Glauber dynamics of a lattice gas on the stack of kagome layers

Every site of the stack of kagome layers (each site has 4 in-plane bonds and 2 interlayer bonds) has a particle (●) or none (○). A configuration's weight has a factor 1/3 per in-plane bond with both ends occupied, 1/4 per interlayer bond with both ends occupied and 1/3 per particle. At rate 1 each site is redrawn given the rest. Bound the generator's least nonzero decay rate Δ, for all large periodic systems whose sides are multiples of 6 cells.

All bounds and ranges are rounded outwards (lower limits down, upper ones up). The percentage width comes from the printed bounds.

Dobrushin's bound. A one-site difference between two coupled copies heals at rate 1. It spreads to a neighbour no faster than its influence, the total variation by which it changes that neighbour's law. So Δ ≥ 1 − Σ influence. Throughout, outside neighbours are treated as independent, even if shared or adjacent, which only adds cases. A site's law, as one neighbour (the partner) changes, with one row for each value of its odds:
other neighbours | odds ●:○ without the partner | P(●) if the partner is ●, ○ | influence (decimals rounded up)
in-plane bond (largest only):
in-plane ●●●, interlayer ○○ | 1:81 | 1/244, 1/82 | 81/10004
in-plane ●●○, interlayer ●○ | 1:108 | 1/325, 1/109 | 216/35425
in-plane ●●○, interlayer ○○ | 1:27 | 1/82, 1/28 | 27/1148
in-plane ●○○, interlayer ●○ | 1:36 | 1/109, 1/37 | 72/4033
in-plane ●○○, interlayer ○○ | 1:9 | 1/28, 1/10 | 9/140
in-plane ○○○, interlayer ●● | 1:48 | 1/145, 1/49 | 96/7105
in-plane ○○○, interlayer ●○ | 1:12 | 1/37, 1/13 | 24/481
in-plane ○○○, interlayer ○○ | 1:3 | 1/10, 1/4 | 3/20
interlayer bond (largest only):
in-plane ●●●●, interlayer ○ | 1:243 | 1/973, 1/244 | 0.0031
in-plane ●●●○, interlayer ○ | 1:81 | 1/325, 1/82 | 243/26650
in-plane ●●○○, interlayer ● | 1:108 | 1/433, 1/109 | 324/47197
in-plane ●●○○, interlayer ○ | 1:27 | 1/109, 1/28 | 81/3052
in-plane ●○○○, interlayer ● | 1:36 | 1/145, 1/37 | 108/5365
in-plane ●○○○, interlayer ○ | 1:9 | 1/37, 1/10 | 27/370
in-plane ○○○○, interlayer ● | 1:12 | 1/49, 1/13 | 36/637
in-plane ○○○○, interlayer ○ | 1:3 | 1/13, 1/4 | 9/52
Here 1 − (4·0.15 + 2·9/52) gives Δ ≥ 7/130.

Pairs. Minus the generator is a sum H of projectors hₓ = 1 − (conditional average over site x), which commute unless adjacent, so H² ≥ H + Σ{h,h′} over bonds. Also {h,h′} ≥ −c(h + h′), with c the two sites' maximal correlation given the rest. The largest distinct values:
bond | their odds without each other | joint weights | c²
in-plane | 1:3, 1:3 | [[1,9], [9,27]] | 54²/(10·36·10·36) = 9/400
interlayer | 1:3, 1:3 | [[1,12], [12,36]] | 108²/(13·48·13·48) = 81/2704
So the largest c on each bond equals the largest influence, and this gains nothing on Dobrushin.

The coefficient of h may depend on the other sites, which h leaves alone. An exact check shows {h,h′} + ah + a′h′ ≥ 0 with these a, listed by the site's odds without its partner, for partner ●, ○:
interlayer bond: 1:972 → 0.592, 2.115; 1:243 → 0.217, 0.004; 1:324 → −0.356, 0.039; 1:81 → 0.261, 0.009; 1:108 → 0.228, 0.007; 1:27 → 0.341, 0.024; 1:36 → 0.287, 0.019; 1:9 → 0.402, 0.064; 1:12 → 0.338, 0.051; 1:3 → 0.501, 0.14
in-plane bond: 1:1296 → −0.244, 2.306; 1:324 → −0.401, 0.059; 1:432 → −0.288, 0.04; 1:81 → 0.18, 0.008; 1:108 → 0.123, 0.006; 1:144 → 0.097, 0.005; 1:27 → 0.234, 0.021; 1:36 → 0.184, 0.017; 1:48 → 0.141, 0.013; 1:9 → 0.319, 0.055; 1:12 → 0.258, 0.044; 1:3 → 0.438, 0.112
Over its bonds, a site's a add up, for example, to 2·0.592 − 4·0.244 = 0.208 amid in-plane ●●●●, interlayer ●●; 2·0.024 + 2·0.021 + 2·0.319 = 0.728 amid in-plane ●●○○, interlayer ○○; 0.019 + 0.402 + 3·0.017 + 0.258 = 0.73 amid in-plane ●○○○, interlayer ●○; 2·0.064 + 3·0.055 + 0.438 = 0.731 amid in-plane ●○○○, interlayer ○○; 2·0.338 + 4·0.013 = 0.728 amid in-plane ○○○○, interlayer ●●; 0.051 + 0.501 + 4·0.044 = 0.728 amid in-plane ○○○○, interlayer ●○; 2·0.14 + 4·0.112 = 0.728 amid in-plane ○○○○, interlayer ○○. The largest possible sum is 0.731, so Δ ≥ 0.269.

Clusters. A semidefinite program shares the products in H² among the bonds and the connected sets of k sites, so that each set's Σb{h,h′} + Σah is ≥ 0 for every boundary. Then Δ ≥ 1 − Σa, summed over the sets that contain a site.
k | shapes | boundary cases | Δ ≥ (each a constant) | Δ ≥ (each a depends on the neighbours) | unknowns in the latter | seconds
2 | 2 | 133 | 0.0538 | 0.274 | 44 | 0.08
3 | 4 | 2235 | 0.381 | 0.468 | 241 | 5
Without the positive products of non-neighbours, k = 3 gives 0.457.

Upper bound. Δ ≤ ⟨H²⟩/⟨H⟩ for any test function. Take Σεₓuₓ, with u = 1, 0 on ●, ○ and ε having phases in multiples of π/3 whose differences have mean cosine −1/2 on in-plane bonds and −1 on interlayer bonds (averaging over the pattern's symmetric images gives every such bond that mean). With dₓ = hₓuₓ, the ratio is 1 + 2Σ_bonds Re(ε*ε′)⟨dd′⟩/Σ_sites |ε|²⟨d²⟩. Each average lies between its extremes over all boundary conditions of a surrounding patch:
patch | ⟨d²⟩ | ⟨dd′⟩ in-plane | ⟨dd′⟩ interlayer | Δ ≤
12 sites (0.05 s) | 0.084 to 0.181 | 0.0071 to 0.0245 | 0.0084 to 0.0272 | 0.829
14 sites (0.05 s) | 0.085 to 0.176 | 0.0071 to 0.0239 | 0.0084 to 0.0266 | 0.824
20 sites (1 s) | 0.085 to 0.152 | 0.0072 to 0.0217 | 0.0084 to 0.0241 | 0.795
Per cell, the last is 1 + (−6·0.0072 − 6·0.0084)/(3·0.152). So 0.468 ≤ Δ ≤ 0.795, a width of 41% of the upper bound.